A quantum dot of 18 unit cubes in three layers

Layer 1:
A B · ·
C D E F
G H · ·

Layer 2:
· · · ·
I J K ·
L M · ·

Layer 3:
· · · ·
N O P ·
Q R · ·

Layers are stacked along z, with x to the right and y up the page. Bound the lowest eigenvalue λ of the continuum −∇² in the union of A to R, with ψ = 0 on its surface. How is the kinetic energy shared between the directions?

Bounds, including the ranges in percent, are rounded outwards (lower ones down, upper ones up). Gaps and those ranges come from the printed bounds.

Enlarging the dot lowers λ, so the enclosing 4×3×3 box gives λ ≥ π²(1/16 + 1/9 + 1/9) ≥ 2.810. The ball of the same volume 18, with a radius just under 1.6258, lies lower too (Faber–Krahn), so λ ≥ π²/1.6258² ≥ 3.733. Along a wall-to-wall chord of length ℓ, the kinetic energy is at least π²/ℓ² per unit probability. Summed over the axis-parallel chords through a point, 1/ℓ² is 1/16 + 1/9 + 1/9 = 41/144 in C and D; 1/9 + 1/9 + 1/4 = 17/36 in G, H, I, J, N and O; 1/9 + 1/4 + 1/4 = 11/18 in L, M, Q and R; 1/16 + 1/9 + 1 = 169/144 in E; 1/9 + 1/9 + 1 = 11/9 in K and P; 1/9 + 1/4 + 1 = 49/36 in A and B; and no less in F. So λ ≥ 41π²/144 ≥ 2.810.

A plane section, which costs at least its own lowest level (certified separately), can replace two of the chords. Each cube then pays for its section and for the chord normal to it.

normal | sections and their lower bounds | a cheapest cube | λ ≥
x | ACGILNQ, BDHJMOR 3.47; EKP 10.96; F 19.73 | C: 3.47 + π²/16 | 4.08
y | CDEFIJKNOP 2.17; GHLMQR 3.56; AB 12.33 | C: 2.17 + π²/9 | 3.26
z | ABCDEFGH 3.26; IJKLM, NOPQR 4.69 | C: 3.26 + π²/9 | 4.35

The inscribed 2×2×3 box CDGHIJLMNOQR gives λ ≤ 11π²/18 ≤ 6.032. A better trial state mixes the normalized ground states of three boxes, each extended by zero: u₁ on CDGHIJLMNOQR (2×2×3, level 6.032), u₂ on CDEIJKNOP (3×1×3, level 12.07) and u₃ on ABCDGH (2×3×1, level 13.44). Where they overlap, (∫uᵢuⱼ, ∫∇uᵢ·∇uⱼ) is (0.486, 2.27) for u₁u₂; (0.290, 1.36) for u₁u₃; (0.207, 0.684) for u₂u₃. These are rounded to the safe side, and ψ = 20u₁ + 2u₂ + u₃ has ∫ψ² ≥ 456.308 and ∫|∇ψ|² ≤ 2713.256, so λ ≤ 5.947.

Hersch's method gives each shared face its own number p, and adds p∫ψ² over that face to the energy on one side and −p∫ψ² on the other, which changes nothing in total. Each cube then separates into intervals with these Robin coefficients at their ends (∞ at walls), and λ is at least the lowest cube's level. The table gives each interval's two coefficients and its ground state, with rounded constants and coordinates measured within the cube, and adds up the exact levels, each rounded down.

cube | x ends: ground state | y | z | level ≥
A | (∞, −0.5): sin(1.17x) | (−2.4, ∞): sinh(2.36(1−y)) | (∞, ∞): sin(πz) | 1.35 − 5.56 + 9.86 = 5.65
B | (0.5, ∞): sin(1.84(1−x)) | (−2.8, ∞): sinh(2.78(1−y)) | (∞, ∞): sin(πz) | 3.37 − 7.72 + 9.86 = 5.51
C | (∞, −0.2): sin(1.43x) | (0.1, 2.4): sin(1.19(1−y) + 0.46) | (∞, −0.2): sin(1.43z) | 2.05 + 1.42 + 2.05 = 5.52
D | (0.2, 2.5): sin(1.26(1−x) + 0.47) | (0.4, 2.8): sin(1.39(1−y) + 0.46) | (∞, −0.2): sin(1.43z) | 1.58 + 1.93 + 2.05 = 5.56
E | (−2.5, 3.7): sinh(2.49(1−x) + 0.82) | (∞, ∞): sin(πy) | (∞, −0.3): sin(1.35z) | −6.22 + 9.86 + 1.82 = 5.46
F | (−3.7, ∞): sinh(3.70(1−x)) | (∞, ∞): sin(πy) | (∞, ∞): sin(πz) | −13.66 + 9.86 + 9.86 = 6.06
G | (∞, −0.1): sin(1.50x) | (∞, −0.1): sin(1.50y) | (∞, −0.6): sin(1.05z) | 2.26 + 2.26 + 1.10 = 5.62
H | (0.1, ∞): sin(1.63(1−x)) | (∞, −0.4): sin(1.26y) | (∞, −0.5): sin(1.17z) | 2.66 + 1.59 + 1.35 = 5.60
I | (∞, −0.2): sin(1.43x) | (0.1, ∞): sin(1.63(1−y)) | (0.2, 0.7): cos(0.889z − 0.22) | 2.05 + 2.66 + 0.78 = 5.49
J | (0.2, 2.3): sin(1.24(1−x) + 0.49) | (0.4, ∞): sin(1.79(1−y)) | (0.2, 0.6): cos(0.848z − 0.23) | 1.53 + 3.20 + 0.71 = 5.44
K | (−2.3, ∞): sinh(2.25(1−x)) | (∞, ∞): sin(πy) | (0.3, 0.7): cos(0.945z − 0.31) | −5.06 + 9.86 + 0.89 = 5.69
L | (∞, −0.2): sin(1.43x) | (∞, −0.1): sin(1.50y) | (0.6, 0.7): cos(1.08z − 0.51) | 2.05 + 2.26 + 1.16 = 5.47
M | (0.2, ∞): sin(1.69(1−x)) | (∞, −0.4): sin(1.26y) | (0.5, 0.6): cos(1.00z − 0.46) | 2.85 + 1.59 + 1.00 = 5.44
N | (∞, −0.1): sin(1.50x) | (0, ∞): cos(πy/2) | (−0.7, ∞): sin(0.921(1−z)) | 2.26 + 2.46 + 0.84 = 5.56
O | (0.1, 2.3): sin(1.18(1−x) + 0.47) | (0.3, ∞): sin(1.74(1−y)) | (−0.6, ∞): sin(1.05(1−z)) | 1.39 + 3.03 + 1.10 = 5.52
P | (−2.3, ∞): sinh(2.25(1−x)) | (∞, ∞): sin(πy) | (−0.7, ∞): sin(0.921(1−z)) | −5.06 + 9.86 + 0.84 = 5.64
Q | (∞, −0.1): sin(1.50x) | (∞, 0): sin(πy/2) | (−0.7, ∞): sin(0.921(1−z)) | 2.26 + 2.46 + 0.84 = 5.56
R | (0.1, ∞): sin(1.63(1−x)) | (∞, −0.3): sin(1.35y) | (−0.6, ∞): sin(1.05(1−z)) | 2.66 + 1.82 + 1.10 = 5.58

Hence λ ≥ 5.44, set by J and M, which beats the planes' 4.35. Subdividing tightens this. Each row below uses the optimal p on its grid for the lower bound, and Rayleigh–Ritz with piecewise triquadratic functions for the upper one. Graded parts grow as 1:3:5 from both ends.

parts per side | numbers p | functions | lower | upper | gap/upper | time
1 | 29 | 63 | 5.51 | 5.79 | 4.8% | 10 ms
2 equal | 332 | 791 | 5.59 | 5.73 | 2.4% | 60 ms
4 equal | 3056 | 7695 | 5.649 | 5.713 | 1.1% | 0.9 s
4 graded | 3056 | 7695 | 5.665 | 5.710 | 0.79% | 1.0 s
6 graded | 10764 | 27623 | 5.684 | 5.707 | 0.40% | 11 s

Let T be the ground state's kinetic energy along one axis. Multiplying that term by t is the same as dividing lengths along the axis by √t, and the new level is at most 5.707 + (t − 1)T.

axis | t | lower | upper | hence
x | 0.64 | 4.912 | 4.943 | T ≤ 2.21
x | 1.44 | 6.541 | 6.604 | T ≥ 1.89
y | 0.64 | 4.750 | 4.792 | T ≤ 2.66
y | 1.44 | 6.717 | 6.768 | T ≥ 2.29
z | 0.64 | 5.231 | 5.280 | T ≤ 1.33
z | 1.44 | 6.169 | 6.211 | T ≥ 1.05

With 5.684 ≤ λ ≤ 5.707, T is 33% to 39% of λ along x (the best trial state has 36.5%), 40% to 47% of λ along y (the best trial state has 43.2%) and 18% to 24% of λ along z (the best trial state has 20.3%).